A pentagon in the magnetic field B = 5

The vertices are (0, 0), (4, 1), (2, 2), (1, 2) and (0, 1). Bound the lowest eigenvalue λ₁ of the continuum (−i∇ − A)², with curl A = B and hard walls.

Bounds, including that on |A|, are rounded outwards (lower ones down, upper ones up). Percentages come from the printed bounds.

The flux is 5×4.5/2π = 3.58 quanta. Take A = B(0.1x − 0.7y + 0.6, 0.3x − 0.1y − 0.4).

corner | A/B | squared
(0, 0) | (0.6, −0.4) | 0.52
(4, 1) | (0.3, 0.7) | 0.58
(2, 2) | (−0.6, 0) | 0.36
(1, 2) | (−0.7, −0.3) | 0.58
(0, 1) | (−0.1, −0.5) | 0.26

So |A| ≤ 0.762B, and by the triangle inequality no √λₙ moves faster than 0.762 per unit of B. If the bound so carried for level n exceeds Ritz value n − 1, Lehmann–Goerisch restores tight lower bounds below n. Each step thus spends at least one level. At B = 0, where Lehmann–Goerisch starts the chain from Liu's bound on a higher level, 5.6068 ≤ λ₁ ≤ 5.6070. Each row carries one bound to the next field, checks it against the Ritz value below it, and encloses λ₁ there.

at the old B | new B | carried bound | Ritz | λ₁
λ₂₆ ≥ 89.84 | 0.05 | (√89.84 − 0.0381)² ≥ 89.11 | λ₂₅ ≤ 86.77 | 5.606 to 5.608
λ₂₄ ≥ 84.06 | 0.1 | (√84.06 − 0.0381)² ≥ 83.36 | λ₂₃ ≤ 81.56 | 5.607 to 5.608
λ₂₂ ≥ 79.75 | 0.45 | (√79.75 − 0.2667)² ≥ 75.05 | λ₂₁ ≤ 73.88 | 5.618 to 5.619
λ₂₁ ≥ 73.27 | 0.55 | (√73.27 − 0.0762)² ≥ 71.97 | λ₂₀ ≤ 70.70 | 5.623 to 5.624
λ₂₀ ≥ 70.22 | 0.6 | (√70.22 − 0.0381)² ≥ 69.58 | λ₁₉ ≤ 68.39 | 5.627 to 5.628
λ₁₈ ≥ 67.42 | 1 | (√67.42 − 0.3048)² ≥ 62.50 | λ₁₇ ≤ 61.92 | 5.663 to 5.664
λ₁₇ ≥ 61.41 | 1.1 | (√61.41 − 0.0762)² ≥ 60.22 | λ₁₆ ≤ 59.51 | 5.674 to 5.675
λ₁₆ ≥ 59.04 | 1.3 | (√59.04 − 0.1524)² ≥ 56.72 | λ₁₅ ≤ 56.11 | 5.701 to 5.702
λ₁₅ ≥ 55.80 | 1.6 | (√55.80 − 0.2286)² ≥ 52.43 | λ₁₄ ≤ 52.18 | 5.750 to 5.751
λ₁₄ ≥ 51.81 | 1.75 | (√51.81 − 0.1143)² ≥ 50.17 | λ₁₃ ≤ 49.76 | 5.778 to 5.779
λ₁₃ ≥ 49.47 | 2.1 | (√49.47 − 0.2667)² ≥ 45.78 | λ₁₂ ≤ 45.27 | 5.853 to 5.854
λ₁₂ ≥ 45.10 | 2.4 | (√45.10 − 0.2286)² ≥ 42.08 | λ₁₁ ≤ 41.60 | 5.928 to 5.929
λ₁₁ ≥ 41.51 | 2.5 | (√41.51 − 0.0762)² ≥ 40.53 | λ₁₀ ≤ 40.13 | 5.955 to 5.956
λ₁₀ ≥ 40.02 | 2.85 | (√40.02 − 0.2667)² ≥ 36.71 | λ₉ ≤ 36.21 | 6.058 to 6.059
λ₉ ≥ 36.13 | 3.2 | (√36.13 − 0.2667)² ≥ 32.99 | λ₈ ≤ 32.61 | 6.174 to 6.175
λ₈ ≥ 32.55 | 3.6 | (√32.55 − 0.3048)² ≥ 29.16 | λ₇ ≤ 28.83 | 6.322 to 6.323
λ₇ ≥ 28.78 | 4.05 | (√28.78 − 0.3429)² ≥ 25.21 | λ₆ ≤ 25.00 | 6.507 to 6.508
λ₆ ≥ 24.93 | 4.4 | (√24.93 − 0.2667)² ≥ 22.33 | λ₅ ≤ 22.04 | 6.664 to 6.666
λ₅ ≥ 22.00 | 4.85 | (√22.00 − 0.3429)² ≥ 18.90 | λ₄ ≤ 18.63 | 6.884 to 6.885
λ₄ ≥ 18.60 | 5 | (√18.60 − 0.1143)² ≥ 17.62 | λ₃ ≤ 13.82 | 6.96175 to 6.96189

After 20 steps with 631 quintic functions (4.5 s), 6.96175 ≤ λ₁ ≤ 6.96189, a width of 0.010% of the magnetic shift, which is about 6.96189 − 5.6068 = 1.35509. Also 9.924 ≤ λ₂ ≤ 9.926 and 13.81 ≤ λ₃ ≤ 13.82. The Landau bound λ₁ ≥ B reaches 72% of λ₁, and the diamagnetic bound, which is the field-free 5.6068, reaches 81%. Uncertified, the field-free state has the position covariance C ≈ [0.219, 0.0335; 0.0335, 0.0870], so its shift B² det C/tr C ≈ 1.46 in the best linear gauge is 1.08 times the true one.